Two-electron density-matrix bounds for triplet Ga₂ at 3.5 Å, (6e, 8o)

The bond is stretched from 2.44 to 3.5 Å. H is the Coulomb Hamiltonian of 6 electrons in the 8 natural orbitals of a ³B₁g CASSCF/cc-pVDZ solution, with 28 inner orbitals (7 ag, 1 b₁g, 3 b₂g, 3 b₃g, 1 au, 7 b₁u, 3 b₂u, 3 b₃u) kept full. This finite model is defined by its integrals in double precision, and its lower bounds say nothing about the continuum.

Orbitals (D2h labels; main atomic weights):
1 (ag): σ; Ga 4s 97%
2 (b₁u): σ*; Ga 4s 95%
3 (b₂u), 4 (b₃u): π; Ga 4p 99%
5 (b₂g), 6 (b₃g): π*; Ga 4p 100%
7 (ag): σ; Ga 4p 93%
8 (b₁u): σ*; Ga 4p 90%

The determinant Φ with occupations |22110000⟩ and unpaired spins up lies at −3846.3608 hartree. E is H's lowest triplet eigenvalue, in millihartree (mEh) from there, and −E will be called the correlation energy. How closely does each positivity condition bound E, and what does it forbid?

Energy bounds are rounded outwards (lower ones down, upper ones up). The gaps and percentages that follow come from the printed numbers, and are rounded down where marked ≥.

⟨H⟩ is linear in the one- and two-electron density matrices (the moments), so its minimum under conditions that every state obeys is a lower bound, here certified in interval arithmetic. The minimizing moments are called the optimum. With annihilators a, occupations n = a†a and their total N, ⟨B†B⟩ ≥ 0 for any linear combination B of monomials aa (D), a†a† (Q) or a†a (G). For aaa (T1) or a†aa (T2), the three-electron terms cancel in ⟨B†B + BB†⟩ ≥ 0. With S_z = S = 1, the sum rules are ⟨X(N↑ − 4)⟩ = ⟨X(N↓ − 2)⟩ = ⟨XS₊⟩ = 0 for X = 1 or a†a. They fix 6 ↑↑, 8 ↑↓ and 1 ↓↓ electron pairs, and 6, 24 and 15 hole pairs. The 480 distinct moments fill blocks of these sizes.
operators | Ag | B₁g | B₂g | B₃g | Au | B₁u | B₂u | B₃u
D, Q, ΔS_z = 0 | 12 | 4 | 8 | 8 | 4 | 12 | 8 | 8
D, Q, ΔS_z = ±1 | 2 | 2 | 4 | 4 | 2 | 6 | 4 | 4
G, ΔS_z = 0 | 24 | 8 | 16 | 16 | 8 | 24 | 16 | 16
G, ΔS_z = ±1 | 12 | 4 | 8 | 8 | 4 | 12 | 8 | 8
T1, ΔS_z = ±1/2 | 32 | 24 | 28 | 28 | 24 | 32 | 28 | 28
T1, ΔS_z = ±3/2 | 6 | 8 | 7 | 7 | 8 | 6 | 7 | 7
T2, ΔS_z = ±1/2 | 112 | 72 | 92 | 92 | 72 | 112 | 92 | 92
T2, ΔS_z = ±3/2 | 32 | 24 | 28 | 28 | 24 | 32 | 28 | 28

H couples Φ by V = 57 mEh to a function with occupations |22001100⟩ that lies Δ = 101 above it, so those two alone reach about Δ/2 − √(V² + Δ²/4) = −26. Full CI (192 ³B₁g functions) gives a state Ψ with the leading weights |22110000⟩ 0.794, |22001100⟩ 0.133, |11110011⟩ 0.014, |20110020⟩ 0.0069, |02110020⟩ 0.0057, |11121000⟩ 0.0053 and occupations 1.941, 1.920, 0.862, 0.862, 0.165, 0.165, 0.055, 0.031. Another triplet lies only about 21 mEh higher, so an optimum may resemble a mixture of states more than Ψ. Ψ proves E ≤ −68.918 and is numerically exact, so a lower bound's gap to that is its own slack. Among cheaper upper bounds, CISD (43 functions) gives −61.0, CISDT (113 functions) gives −64.0 and CISDTQ (175 functions) gives −68.738, with excitations counted by orbital occupations.

In the ladder, Pauli caps each spin orbital at one electron. An eigenvalue is the least value of a condition's mean square over B with coefficients of norm 1, and the last column has those below −10⁻⁵ of the next two conditions, at each optimum.
conditions | E ≥ | gap | gap over −E | seconds | eigenvalues
D | −1660 | 1591.082 | 2309% | 0.2 | Q −2.0, G −6.4
D+Pauli | −1128 | 1059.082 | 1537% | 0.2 | Q −0.97, G −3.5
DQ | −574 | 505.082 | 733% | 0.2 | G −1.8, T1 −0.50
DG | −87.85 | 18.932 | 27% | 0.2 | Q −0.027, T1 −0.036
DQG | −81.25 | 12.332 | 18% | 0.3 | T1 −0.025, T2 −0.038
DQG+T1 | −76.83 | 7.912 | 11% | 0.5 | T2 −0.012
DQG+T2 | −69.605 | 0.687 | 1.0% | 3.9 | T1 −0.00025
DQG+T1+T2 | −69.605 | 0.687 | 1.0% | 3.5 | –

D alone lets orbital 2 [σ*] hold 2.96 electrons, and Pauli closes 33% of the D gap.

The D+Pauli optimum violates Q, for example on orbitals 1 [σ] and 2 [σ*]. Take B₁ = a†₂↑a†₂↓ and B₂ = a†₁↑a†₁↓.
rounded mean of | Ψ | D+Pauli
B₁†B₁ = (1−n₂↑)(1−n₂↓) = 1 − n₂↑ − n₂↓ + n₂↑n₂↓ | 0.021 | 0.472
B₂†B₂ = (1−n₁↑)(1−n₁↓) = 1 − n₁↑ − n₁↓ + n₁↑n₁↓ | 0.015 | 0.396
B₁†B₂ = a₂↓a₂↑a†₁↑a†₁↓ = a†₁↑a†₁↓a₂↓a₂↑ | 0.016 | −1.357
In the last column the cross term's size exceeds the Cauchy–Schwarz limit √(0.472×0.396) = 0.432. For B = B₁ + B₂, ⟨B†B⟩ = 0.472 + 0.396 − 2×1.357 = −1.846, against 0.068 in Ψ. In all, Q closes 52% of the D+Pauli gap. Imposing this 2×2 block alone gives E ≥ −989, or 25% of the gain from Q. All of Q on these 2 orbitals gives E ≥ −849, or 50% of that gain.

The DQ optimum violates G, for example on orbitals 3 [π] and 6 [π*]. For B = a†₃↑a₆↑, B†B = (1−n₃↑)n₆↑ = n₆↑ − n₃↑n₆↑ has the mean 0.145 in Ψ, but −0.951 in that optimum. In all, G closes 98% of the DQ gap. Imposing this inequality alone gives E ≥ −565, or 1.8% of the gain from G. All of G on these 2 orbitals gives E ≥ −560, or 2.8% of that gain.

The DG optimum violates Q, for example on orbitals 3, 4 [π] and 5, 6 [π*]. Take B₁ = a†₅↑a†₆↑ and B₂ = a†₃↑a†₄↑.
rounded mean of | Ψ | DG
B₁†B₁ = (1−n₅↑)(1−n₆↑) = 1 − n₅↑ − n₆↑ + n₅↑n₆↑ | 0.828 | 0.841
B₂†B₂ = (1−n₃↑)(1−n₄↑) = 1 − n₃↑ − n₄↑ + n₃↑n₄↑ | 0.140 | 0.085
B₁†B₂ = a₆↑a₅↑a†₃↑a†₄↑ = a†₃↑a†₄↑a₆↑a₅↑ | 0.338 | 0.288
In the last column the cross term's size exceeds the Cauchy–Schwarz limit √(0.841×0.085) = 0.267. For B = B₁ − 3B₂, ⟨B†B⟩ = 0.841 + 9×0.085 − 6×0.288 = −0.122, against 0.060 in Ψ. In all, Q closes 35% of the DG gap. Imposing this 2×2 block alone gives E ≥ −87.83, or 0.3% of the gain from Q. All of Q on these 4 orbitals gives E ≥ −87.83, or 0.3% of that gain.

The DQG optimum violates T1, for example on orbitals 3, 4 [π] and 6 [π*]. For B = a₆↑a₄↑a₃↑ (braces are anticommutators), {B†, B} = n₃↑n₄↑n₆↑ + (1−n₃↑)(1−n₄↑)(1−n₆↑) = 1 − n₃↑ − n₄↑ − n₆↑ + n₃↑n₄↑ + n₃↑n₆↑ + n₄↑n₆↑ has the mean 0.011 in Ψ, but −0.014 in that optimum. In all, T1 closes 36% of the DQG gap. Imposing this inequality alone gives E ≥ −81.21, or 0.9% of the gain from T1. All of T1 on these 3 orbitals gives E ≥ −81.21, or 0.9% of that gain.

The DQG optimum violates T2, for example on orbitals 1 [σ], 2 [σ*], 4 [π], 5 [π*] and 7 [σ]. Take B₁ = a†₇↑a₅↑a₁↓ and B₂ = a†₂↑a₄↑a₁↓.
rounded mean of | Ψ | DQG
{B₁†, B₁} = n₁↓n₅↑(1−n₇↑) + (1−n₁↓)(1−n₅↑)n₇↑ = n₇↑ + n₁↓n₅↑ − n₁↓n₇↑ − n₅↑n₇↑ | 0.153 | 0.139
{B₂†, B₂} = n₁↓(1−n₂↑)n₄↑ + (1−n₁↓)n₂↑(1−n₄↑) | 0.021 | −0.001
{B₁†, B₂} = [n₁↓ + (1−n₁↓)]a†₂↑a†₅↑a₇↑a₄↑ = a†₂↑a†₅↑a₇↑a₄↑ | 0.016 | 0.035
The last column's −0.001 for B₂ is already impossible, and the cross term makes it worse. For B = B₁ − 3B₂, ⟨B†B + BB†⟩ = 0.139 − 9×0.001 − 6×0.035 = −0.080, against 0.246 in Ψ. In all, T2 closes 94% of the DQG gap. Imposing this 2×2 block alone gains next to nothing. All of T2 on these 5 orbitals gives E ≥ −79.71, or 13% of the gain from T2.

The DQG+T1 optimum violates T2, for example on orbitals 1 [σ] and 2, 8 [σ*]. Take B₁ = a†₂↓a₈↑a₂↑ and B₂ = a†₁↓a₈↑a₁↑.
rounded mean of | Ψ | DQG+T1
{B₁†, B₁} = n₂↑(1−n₂↓)n₈↑ + (1−n₂↑)n₂↓(1−n₈↑) = n₂↓ − n₂↑n₂↓ + n₂↑n₈↑ − n₂↓n₈↑ | 0.0164 | 0.0134
{B₂†, B₂} = n₁↑(1−n₁↓)n₈↑ + (1−n₁↑)n₁↓(1−n₈↑) | 0.0159 | 0.0127
{B₁†, B₂} = [n₈↑ + (1−n₈↑)]a†₁↓a†₂↑a₂↓a₁↑ = a†₁↓a†₂↑a₂↓a₁↑ | −0.0141 | −0.0140
In the last column the cross term's size exceeds the Cauchy–Schwarz limit √(0.0134×0.0127) = 0.0130. For B = B₁ + B₂, ⟨B†B + BB†⟩ = 0.0134 + 0.0127 − 2×0.0140 = −0.0019, against 0.0041 in Ψ. In all, T2 closes 91% of the DQG+T1 gap. Imposing this 2×2 block alone gains next to nothing. All of T2 on these 3 orbitals gives E ≥ −76.81, or 0.3% of the gain from T2.

The optima's moments, here and above, are uncertified. In this selection, n with no arrow counts both spins, and S is an orbital's spin.
rounded mean of | Ψ | DQG+T1+T2 | DQG+T1 | DQG | DQ
n₁ | 1.941 | 1.938 | 1.923 | 1.912 | 1.020
n₂ | 1.920 | 1.914 | 1.895 | 1.886 | 1.000
n₃, n₄ | 0.862 | 0.859 | 0.841 | 0.835 | 0.635
n₅, n₆ | 0.165 | 0.166 | 0.158 | 0.152 | 0.610
n₇ | 0.055 | 0.065 | 0.147 | 0.179 | 0.791
n₈ | 0.031 | 0.033 | 0.038 | 0.049 | 0.698
a†₇↑a†₇↓a₂↓a₂↑ | −0.089 | −0.091 | −0.076 | −0.078 | 0.445
a†₇↑a†₇↓a₁↓a₁↑ | −0.081 | −0.082 | −0.082 | −0.086 | −0.565
a†₅↑a†₅↓a₂↓a₂↑ | −0.056 | −0.058 | −0.071 | −0.080 | −0.254
S₃·S₄ | 0.210 | 0.208 | 0.189 | 0.178 | 0.004
S₅·S₆ | 0.035 | 0.035 | 0.028 | 0.026 | 0.002

So −69.605 ≤ E ≤ −68.918. CISD provably holds at least 61.0/81.25 ≥ 75.0% of the correlation energy by DQG, and 61.0/69.605 ≥ 87.6% by DQG+T1+T2.